Cutting fulminene into fragments: lower bounds in the extended Hubbard model

The molecule is C₂₆H₁₆, with the SMILES c1ccc2c(c1)ccc1c2ccc2c3ccc4ccccc4c3ccc12. Its 26 carbons, numbered in that order, have one π orbital each, and the 31 bonds are 1–2–3–4–5–6, 7–8–…–26, 1–6, 4–10, 5–7, 9–26, 13–26, 14–23 and 17–22. The Hamiltonian is H = −t Σ hᵢⱼ + U Σ nᵢ↑nᵢ↓ + V Σ (nᵢ − 1)(nⱼ − 1), where hᵢⱼ = Σσ (c†ᵢσ cⱼσ + h.c.) hops along a bond. Here t = 1, U = 4 and V = 1 on the bonds, so energies are in units of t.

We bound E₀, the lowest energy of this finite lattice model with 26 π electrons, using interacting pieces of at most six atoms.

Bounds are rounded outwards (lower ones down, upper ones up). Gaps and percentages come from the printed numbers.

From above, the best determinant found, which breaks spin symmetry with |n↑ − n↓| up to 0.64, gives −17.551 and a matrix-product state of bond dimension 300 gives E₀ ≤ −20.431, with a hopping energy of −32.4. For a lower bound, put xᵢ = nᵢ − 1 and qᵢ = xᵢ²/2. Since Σxᵢ = 0, the on-site terms equal 4Σqᵢ. If H is cut into pieces, E₀ is at least the sum of their lowest eigenvalues, each taken over all electron numbers N and spins S (Anderson's bound).

Start with the bonds. Each term is shared equally among those of the 31 pieces that contain it. Like pieces share a row.

piece | how many | N, S | energy ≥
−h₁₂ + 2(q₁ + q₂) + x₁x₂ | 10 | 2, 0 | −1.56156
−h₃₄ + 2q₃ + (4/3)q₄ + x₃x₄ | 12 | 2, 0 | −1.69426
−h₄₅ + (4/3)(q₄ + q₅) + x₄x₅ | 9 | 2, 0 | −1.84027

So E₀ ≥ −10×1.56156 − 12×1.69426 − 9×1.84027 = −52.50915. The pieces' ground states disagree: ⟨q₄⟩ is 0.209 in {3, 4} but 0.229 in {4, 10} (the symmetry-averaged trial state has 0.166). Moving a little of a term to the piece where it contributes the higher energy raises the sum.

The next table tunes the shares, then adds a free-electron piece that spans the whole graph (its minimum is −Σ|one-electron levels|), and then lets overlapping pieces trade terms Sᵢ·Sⱼ, xᵢxⱼ and longer hops that cancel in the sum.

pieces | how many | atoms in each | equal | tuned | free piece | trades | gap/hopping energy | seconds
bonds | 31 | 2 | −52.51 | −52.39 | −33.97 | −33.97 | 42% | 1.1
stars (an atom and its neighbours) | 26 | 3–4 | −29.15 | −24.86 | −24.86 | −24.84 | 14% | 1.3
connected triples | 46 | 3 | −33.01 | −29.36 | −27.35 | −27.24 | 21% | 2.5
hexagons | 6 | 6 | −27.46 | −27.36 | −25.44 | −25.28 | 15% | 3.5
connected sets of four | 80 | 4 | −33.09 | −24.46 | −24.46 | −23.41 | 9.2% | 23
bonds with all their neighbours | 31 | 4–6 | −28.83 | −23.98 | −23.98 | −22.60 | 6.7% | 33

For the bonds with all their neighbours, the three steps remove 58%, 0% and 16% of the equal shares' gap. The stars end above the hexagons, although the latter have up to six atoms.

Here is a whole certificate on the stars, with the shares from the column “tuned” rounded. Copies are images under the twofold symmetry of H. A piece's slack is its mean in the symmetry-averaged trial state less its bound.

piece | copies | N, S | energy ≥ | slack
−0.5h₁₂ − 0.6h₂₃ + 3.7q₂ + 0.5q₃ + 0.6(x₁x₂ + x₂x₃) | 2 | 3, 1/2 | −0.979 | 0.140
−0.5h₁₂ − 0.6h₁₆ + 3.6q₁ − 0.1q₂ + 0.7q₆ + 0.4x₁x₂ + 0.6x₁x₆ | 2 | 2, 0 or 4, 0 | −0.953 | 0.134
−0.4h₁₆ − 0.3h₅₆ + 0.4q₁ + 2.9q₆ + 0.4(x₁x₆ + x₅x₆) | 2 | 3, 1/2 | −0.546 | 0.109
−0.4(h₂₃ + h₃₄) + 0.4q₂ + 3.1q₃ + 0.4(x₂x₃ + x₃x₄) | 2 | 3, 1/2 | −0.640 | 0.129
−0.6h₃₄ − 0.5(h₄₅ + h₄,₁₀) + 0.4q₃ + 3.9q₄ + 0.1(q₅ + q₁₀) + 0.6(x₃x₄ + x₄x₁₀) + 0.5x₄x₅ | 2 | 2, 0 or 6, 0 | −1.228 | 0.246
−0.5h₄₅ − 0.7h₅₆ − 0.6h₅₇ + 3.9q₅ + 0.4q₆ + 0.2q₇ + 0.5x₄x₅ + 0.6(x₅x₆ + x₅x₇) | 2 | 2, 0 or 6, 0 | −1.459 | 0.272
−0.5(h₄,₁₀ + h₉,₁₀) − 0.6h₁₀,₁₁ + 0.1(q₄ + q₉) + 3.8q₁₀ + 0.4q₁₁ + 0.4x₄x₁₀ + 0.5(x₉x₁₀ + x₁₀x₁₁) | 2 | 4, 1 | −1.197 | 0.246
−0.4h₅₇ − 0.5h₇₈ + 3.1q₇ + 0.5q₈ + 0.4x₅x₇ + 0.5x₇x₈ | 2 | 3, 1/2 | −0.769 | 0.130
−0.5h₇₈ − 0.4h₈₉ + 0.7q₇ + 3.1q₈ − 0.1q₉ + 0.5x₇x₈ + 0.4x₈x₉ | 2 | 2, 0 or 4, 0 | −0.760 | 0.125
−0.6h₈₉ − 0.5(h₉,₁₀ + h₉,₂₆) + 0.4q₈ + 3.9q₉ + 0.1(q₁₀ + q₂₆) + 0.6x₈x₉ + 0.5(x₉x₁₀ + x₉x₂₆) | 2 | 4, 1 | −1.203 | 0.253
−0.5(h₉,₂₆ + h₁₃,₂₆) − 0.6h₂₅,₂₆ + 0.1(q₉ + q₁₃) + 0.4q₂₅ + 3.8q₂₆ + 0.5(x₉x₂₆ + x₁₃x₂₆ + x₂₅x₂₆) | 2 | 4, 1 | −1.206 | 0.243
−0.4h₁₀,₁₁ − 0.5h₁₁,₁₂ + 3.1q₁₁ + 0.5q₁₂ + 0.5(x₁₀x₁₁ + x₁₁x₁₂) | 2 | 3, 1/2 | −0.782 | 0.130
−0.5h₁₁,₁₂ − 0.4h₁₂,₁₃ + 0.5q₁₁ + 3.1q₁₂ + 0.5(x₁₁x₁₂ + x₁₂x₁₃) | 2 | 3, 1/2 | −0.782 | 0.132

So E₀ ≥ −2×0.979 − 2×0.953 − 2×0.546 − 2×0.640 − 2×1.228 − 2×1.459 − 2×1.197 − 2×0.769 − 2×0.760 − 2×1.203 − 2×1.206 − 2×0.782 − 2×0.782 = −25.008. The slacks of all copies add up to 4.578, which is this certificate's gap up to rounding, and 12% of that lies in the piece on {4, 5, 6, 7} and its image. The best entry in the table of all the cuts gives −22.60 ≤ E₀ ≤ −20.431.